Solvable potentials from below for a quadratic-plus-quartic potential in three dimensions

(a) A particle in three dimensions has H = −∇² + V with V = r⁴ + r² (ħ²/2m = 1). E₀ < E₁ < … are its levels among radial states. Bound the first levels from below, each by its own solvable potential, and enclose the spacing E₁ − E₀.
(b) As in (a), with V = 4r⁴ + r².

Bounds are rounded outwards (lower ones down, upper ones up). Percentages and bounds on E₁ − E₀ come from the rounded numbers as printed.

(a) Here ∇²ψ = ψ″ + 2ψ′/r, with weight r².

By the min–max principle, V ≥ V₀ + C everywhere puts each level at least C above the matching level of V₀. The best V₀ can differ for each n.

Level n = 0. The harmonic potential V₀ = 25r²/9 has levels eₙ = (5/3)(4n + 3). Since
  V − V₀ + 64/81 = r⁴ − 16r²/9 + 64/81 = (r² − 8/9)² ≥ 0
min–max gives E₀ ≥ 5 − 64/81 = 341/81.

Level n = 1. The harmonic potential V₀ = 4r² has levels eₙ = 2(4n + 3). Since
  V − V₀ + 9/4 = r⁴ − 3r² + 9/4 = (r² − 3/2)² ≥ 0
min–max gives E₁ ≥ 14 − 9/4 = 47/4.

Level n = 2. The harmonic potential V₀ = 25r²/4 has levels eₙ = (5/2)(4n + 3). Since
  V − V₀ + 441/64 = r⁴ − 21r²/4 + 441/64 = (r² − 21/8)² ≥ 0
min–max gives E₂ ≥ 55/2 − 441/64 = 1319/64.

Upper bounds. The eigenvalues of H on any two-dimensional subspace, its Ritz values, lie above E₀ and E₁ in turn. Take φ = e^(−7r²/6) and the orthogonal χ = (r² − 9/14)φ. Matrix elements are taken as (g, Hh) = ∫(g′h′ + Vgh). Averaging over the normalized φ², ⟨rⁿ⁺²⟩/⟨rⁿ⟩ = 3(n + 3)/14, so ⟨r²⟩ = 9/14, ⟨r⁴⟩ = 135/196, ⟨r⁶⟩ = 405/392 and ⟨r⁸⟩ = 10935/5488. Then
  (φ, Hφ) = ⟨r⁴ + 58r²/9⟩ = 135/196 + 29/7 = 947/196
  (φ, Hχ) = ⟨r⁶ + 731r⁴/126 − 185r²/21⟩ = 405/392 + 10965/2744 − 555/98 = −435/686
  (χ, Hχ) = ⟨r⁸ + 325r⁶/63 − 10117r⁴/588 + 1241r²/98⟩ = 10935/5488 + 14625/2744 − 455265/38416 + 11169/1372 = 69381/19208
  ‖χ‖² = ⟨r⁴ − 9r²/7 + 81/196⟩ = 135/196 − 81/98 + 81/196 = 27/98
The Ritz values solve (E − 947/196)(E − 7709/588) = 21025/14406, so E₀ ≤ 5275/588 − √((1217/294)² + 21025/14406) < 4.66 and E₁ ≤ 5275/588 + √((1217/294)² + 21025/14406) < 13.29.

So 4.20 ≤ E₀ ≤ 4.66 and 11.75 ≤ E₁ ≤ 13.29, which gives 7.09 ≤ E₁ − E₀ ≤ 9.09. Numerically (not certified) the levels are 4.649, 13.157 and 23.297, so the lower bounds 4.20, 11.75 and 20.60 miss by 5.3%, 17% and 32% of the first spacing.

(b) Level n = 0. The harmonic potential V₀ = 25r²/4 has levels eₙ = (5/2)(4n + 3). Since
  V − V₀ + 7/4 = 4r⁴ − 21r²/4 + 7/4 = 4(r² − 21/32)² + 7/256 ≥ 0
min–max gives E₀ ≥ 15/2 − 7/4 = 23/4.

Level n = 1. The harmonic potential V₀ = 9r² has levels eₙ = 3(4n + 3). Since
  V − V₀ + 4 = 4r⁴ − 8r² + 4 = 4(r² − 1)² ≥ 0
min–max gives E₁ ≥ 21 − 4 = 17.

Level n = 2. The harmonic potential V₀ = 49r²/4 has levels eₙ = (7/2)(4n + 3). Since
  V − V₀ + 8 = 4r⁴ − 45r²/4 + 8 = 4(r² − 45/32)² + 23/256 ≥ 0
min–max gives E₂ ≥ 77/2 − 8 = 61/2.

Upper bounds. Take φ = e^(−7r²/4) and the orthogonal χ = (r² − 3/7)φ. Averaging over the normalized φ², ⟨rⁿ⁺²⟩/⟨rⁿ⟩ = (n + 3)/7, so ⟨r²⟩ = 3/7, ⟨r⁴⟩ = 15/49, ⟨r⁶⟩ = 15/49 and ⟨r⁸⟩ = 135/343. Then
  (φ, Hφ) = ⟨4r⁴ + 53r²/4⟩ = 60/49 + 159/28 = 1353/196
  (φ, Hχ) = ⟨4r⁶ + 323r⁴/28 − 355r²/28⟩ = 60/49 + 4845/1372 − 1065/196 = −465/686
  (χ, Hχ) = ⟨4r⁸ + 275r⁶/28 − 2413r⁴/98 + 2437r²/196⟩ = 540/343 + 4125/1372 − 36195/4802 + 7311/1372 = 11391/4802
  ‖χ‖² = ⟨r⁴ − 6r²/7 + 9/49⟩ = 15/49 − 18/49 + 9/49 = 6/49
The Ritz values solve (E − 1353/196)(E − 3797/196) = 72075/19208, so E₀ ≤ 2575/196 − √((611/98)² + 72075/19208) < 6.61 and E₁ ≤ 2575/196 + √((611/98)² + 72075/19208) < 19.67.

So 5.75 ≤ E₀ ≤ 6.61 and 17.00 ≤ E₁ ≤ 19.67, which gives 10.39 ≤ E₁ − E₀ ≤ 13.92. Numerically (not certified) the levels are 6.586, 19.455 and 35.028, so the lower bounds 5.75, 17.00 and 30.50 miss by 6.5%, 19% and 35% of the first spacing.